Alignment of difluoroacetylene in 20 GW/cm²

Treat difluoroacetylene (SMILES FC#CF) as a rigid linear rotor with B = 3.551 GHz. A nonresonant laser of 20 GW/cm², polarized linearly, acts on its polarizability anisotropy of 2.3 Å³ (B3LYP/def2-TZVPPD). The coupling is 0.3163 GHz per Å³·GW/cm². In units of B, rounded, with constants dropped and nuclear spin ignored,

H = J² − 4.1 cos²θ,

where θ is the angle between axis and field. The angular momentum J has projection M = 0 on the field. Bound the lowest energy E in this sector, and its ⟨cos²θ⟩. All claims are about this model, not about experiment.

Bounds, including derived ones and the tabulated min U and max U, are rounded outwards (lower ones down, upper ones up). Slacks come from the printed numbers.

Put c = cos θ and write the state's θ dependence as f(c). Then H takes f to −(1 − c²)f″ + 2cf′ + (−4.1c²)f. Dropping the derivatives gives E ≥ −4.10, from c = −1. The field-free state f = 1 has ⟨c⟩ = 0 and ⟨c²⟩ = 1/3, so E ≤ −1.3666.

For f = exp(∫W dc) the local energy is

U = −4.1c² + 2cW − (1 − c²)(W′ + W²),

and Barta's inequalities put E between its least and greatest values on [−1, 1]. The least is concave in W, so finding a good polynomial W is a convex problem.

W = 1.3c gives U = −1.3 − 1.89c² + 1.69c⁴, with minima −1.828 at c = ±0.75.

W = 1.5644c − 0.352c³ gives U ≈ −1.5644 − 0.79815c² + 1.78868c⁴ − 1.22524c⁶ + 0.1239c⁸, with minima −1.6756 at c = ±0.57 and −1.6752 at c = ±1.

W = 1.6325c − 0.5597c³ + 0.162c⁵ gives U ≈ −1.6325 − 0.188456c² + 0.883977c⁴ − 1.535615c⁶ + 1.023537c⁸ − 0.207587c¹⁰ + 0.026244c¹², with minima −1.64571 at c = ±0.42 and −1.64566 at c = ±0.89.

In the table, Ritz's upper bound uses a polynomial f of one degree more than W. Degree 25 gives E ≤ −1.64145833, which is 0.275 below the field-free state's energy. Slack is the distance from min U up to that bound, relative to 0.275. The moments are those of the dual optimum, an uncertified distribution on the lowest points of U.

degree of W | min U | slack | max U | Ritz | ⟨c²⟩ | time
1 | −1.83 | 69% | −1.30 | −1.6387 | 0.550 | 40 ms
3 | −1.676 | 13% | −1.564 | −1.6414547 | 0.494 | 60 ms
5 | −1.6458 | 1.6% | −1.630 | −1.64145833 | 0.475 | 100 ms
7 | −1.64211 | 0.24% | −1.6401 | −1.64145833 | 0.472 | 100 ms
9 | −1.641533 | 0.027% | −1.64118 | −1.64145833 | 0.472 | 200 ms
11 | −1.641469 | 0.0039% | −1.641437 | −1.64145833 | 0.471 | 300 ms

The state of degree 25 has ⟨c²⟩ = 0.471. Altogether −1.641469 ≤ E ≤ −1.64145833, or about −5.829 GHz for difluoroacetylene. Ritz's bound is at least as close as Barta's in every row.

E is concave in the coupling x = 4.1 of cos²θ, with slope −⟨cos²θ⟩. Lower bounds on either side (each from its own W), with the Ritz bound at x (rounded up), therefore enclose the slope. W of degree 1 gives E ≥ −0.4 at x = 1.1 and E ≥ −3.63 at 7.1, so (−0.4 + 1.64)/3 ≤ ⟨cos²θ⟩ ≤ (−1.64 + 3.63)/3, or 0.41 ≤ ⟨cos²θ⟩ ≤ 0.67. W of degree 3 gives E ≥ −1.21 at x = 3.1 and E ≥ −2.2 at 5.1, so (−1.21 + 1.64)/1 ≤ ⟨cos²θ⟩ ≤ (−1.64 + 2.2)/1, or 0.43 ≤ ⟨cos²θ⟩ ≤ 0.56. W of degree 11 gives E ≥ −1.627342 at x = 4.07 and E ≥ −1.655628 at 4.13, so (−1.627342 + 1.641458)/0.03 ≤ ⟨cos²θ⟩ ≤ (−1.641458 + 1.655628)/0.03, or 0.4705 ≤ ⟨cos²θ⟩ ≤ 0.4724.

Gaps and ratios use the printed bounds unless stated. Intermediate decimals and uncertified values are each rounded from full precision. The final lower bound is the table's at degree 11.